A two-dimensional exciton near a dielectric interface

At the distance d = 3 begins a medium with 1/9 times the permittivity, so v = 1/r + 0.8/√(r² + 36). In excitonic units the relative motion in the continuum plane has H = −½∇² + V, with V = −v. Enclose E, the second level with angular momentum m = 0.

Bounds are rounded outwards (lower ones down, upper ones up), and coefficients so as to lower each tangent and raise the parabola. Gaps and percentages come from the printed numbers.

Near 0, v ≈ 1/r + 2/15, and far out v ≈ 1.8/r − 14.4/r³. Since V ≥ −1.8/r, the Coulomb level with one node, n = 3/2, gives E ≥ −1.8²/(2·1.5²) = −18/25. V is convex in 1/r, so it lies above its tangent at r = 2.2, −0.1104 − 1.033/r. Hence E ≥ −0.1104 − 1.033²/(2·1.5²) ≥ −0.3476. V is concave in r², so it lies below the parabola −0.3375 + 0.002213r² that touches at r = 6.7. Its frequency is ω = √0.004426, so E ≤ −0.3375 + 3ω ≤ −0.1379.

Some values, each from the unrounded v:
r | r·v | V | tangent | parabola
0.1 | 1.01 | −10.1 | −10.4 | −0.337
0.3 | 1.04 | −3.47 | −3.55 | −0.337
0.8 | 1.11 | −1.38 | −1.40 | −0.336
2 | 1.25 | −0.626 | −0.627 | −0.329
3 | 1.36 | −0.453 | −0.455 | −0.318
5 | 1.51 | −0.302 | −0.317 | −0.282
8 | 1.64 | −0.205 | −0.240 | −0.196
20 | 1.77 | −0.0883 | −0.162 | 0.548

Temple's E ≥ ⟨H⟩ − variance/(ρ − ⟨H⟩) needs a floor ρ under all but two levels of m = 0. The tangent at r = 5.2, with n = 5/2, gives −0.0576 − 1.225²/(2·2.5²) ≥ −0.1777. That is used as ρ.

Lehmann's and Ritz's bounds from (1 + (α − 2)r)exp(−αr), with a geometric sequence of α chosen afresh in each row. The moments (uncertified) are Ritz's, and the variance is that of the mixture with the highest Temple bound. Gaps are relative to the binding at the best upper bound.
functions | first α | ratio | ⟨r⟩ | ⟨v⟩ | variance | lower | upper | gap/binding | seconds, given the α
2 | 0.75 | 1.2 | 3.31 | 0.594 | 2.2e-5 | −0.33768 | −0.33752 | 4.7e-4 | 0.02
3 | 0.75 | 1.3 | 3.33 | 0.585 | 9.2e-7 | −0.3375683 | −0.3375629 | 1.6e-5 | 0.02
4 | 0.6 | 1.2 | 3.33 | 0.585 | 1.3e-6 | −0.3375682 | −0.3375644 | 1.1e-5 | 0.03
6 | 0.6 | 1.2 | 3.33 | 0.585 | 1.2e-8 | −0.337566078 | −0.337566031 | 1.4e-7 | 0.03

So −0.337566078 ≤ E ≤ −0.337566031. Half of the variance comes from r < 1.2 with two functions, and from r < 11 with 6. Relative to the binding energy, the earlier lower bounds fall short of the best upper one by 113% (Coulomb) and 3.0% (tangent).

Varying d:
d | tangent | parabola | lower | upper
1.05 | −0.499 | −0.1689 | −0.44434 | −0.44433
2.1 | −0.3917 | −0.1508 | −0.37192 | −0.37191
3 | −0.3476 | −0.1379 | −0.33757 | −0.33756
4.2 | −0.3148 | −0.1242 | −0.30973 | −0.30972
8.4 | −0.2697 | −0.0978 | −0.26870 | −0.26869